Gap of a frustration-free condensate with 2 modes

N bosons with annihilators a, b have the Hamiltonian H/N, where H = 3B₁†B₁ + B₂†B₂ and
B₁ = a² − ab
B₂ = ab − b²
Bound the least nonzero level Δ as N → ∞.

All bounds are rounded outwards (lower ones down, upper ones up). The percentage width comes from the printed bounds.

H is a sum of positive terms hᵢⱼ, one for each pair of particles. On monomials in the creation operators it acts by differentiation, and is an integer matrix. Two particles: H = [[6,−3,0], [−6,4,−2], [0,−1,2]] on a²,ab,b². So a pair term has norm at most 9.465.

Upper bounds. A condensate φ on which every B vanishes has zero energy. Move one boson to an eigenvector of the weighted sum of ∇B∇Bᵀ/|φ|². That state is an eigenstate of H/N up to an error of order 1/√N, so each nonzero eigenvalue x is at least Δ. For example, by amplitudes a:b,
1:1 has [[2,−2], [−2,2]], x(x − 4) = 0, so Δ ≤ 4.

Lower bounds. H² sums products of pair terms that coincide (≥ 0), share one particle (T) or are disjoint (R ≥ 0). If T + tR ≥ κH for n particles and some fixed t, averaging over the n-subsets of N particles gives T + tR(n − 3)/(N − 3) ≥ κH(N − 2)/(n − 2). For large N the left side is at most H², so Δ ≥ κ/(n − 2). For n = 3, κ is the least generalized eigenvalue away from the zero mode. On the class of connected states on which H acts:
a³,a²b,ab²,b³: H = [[18,−6,0,0], [−18,14,−8,0], [0,−8,10,−6], [0,0,−2,6]], T = [[270,−132,42,0], [−396,242,−120,30], [126,−120,98,−60], [0,10,−20,30]], 2κ³ − 57κ² + 404κ − 720 = 0, κ = 2.739
So Δ ≥ 2.73.
For n = 4, t = 1, κ is the least generalized eigenvalue away from the zero mode. On the class of connected states on which H acts:
a⁴,a³b,a²b²,ab³,b⁴: H = [[36,−9,0,0,0], [−36,30,−14,0,0], [0,−21,24,−15,0], [0,0,−10,18,−12], [0,0,0,−3,12]], T + R = [[1296,−504,120,0,0], [−2016,1248,−624,192,0], [720,−936,816,−504,144], [0,192,−336,384,−288], [0,0,24,−72,144]], 35κ⁴ − 3264κ³ + 97344κ² − 1072128κ + 3575808 = 0, κ = 5.946
So Δ ≥ 2.97.

Lower bounds on Δ as n grows. Knabe's version uses only the n-particle gap ε and the pair term's norm, and the other columns are κ/(n − 2):
n | largest matrix | gap ε of H ≥ | Knabe (ε − 9.465)/(n − 2) | t = 0 | t = 1 | t = 100 | seconds
3 | 4 | 5.863 | none | 2.73 | 2.73 | 2.73 | 0.01
4 | 5 | 9.629 | 0.082 | 2.74 | 2.97 | 3.954 | 0.01
5 | 6 | 13.59 | 11/8 | 2.75 | 3.14 | 3.978 | 0.02
7 | 8 | 21.66 | 2.439 | 2.75 | 3.38 | 3.989 | 0.01
10 | 11 | 33.76 | 3.03 | 2.76 | 3.56 | 3.9941 | 0.01
15 | 16 | 53.84 | 3.41 | 2.76 | 3.71 | 3.9966 | 0.01
25 | 26 | 93.91 | 3.67 | 2.76 | 3.83 | 3.9981 | 0.01

So 3.9981 ≤ Δ ≤ 4, a width of 0.048% of the upper bound. A worst state (uncertified) at n = 25, t = 100 has mean composition 50:50%, against 50:50% for the best condensate above.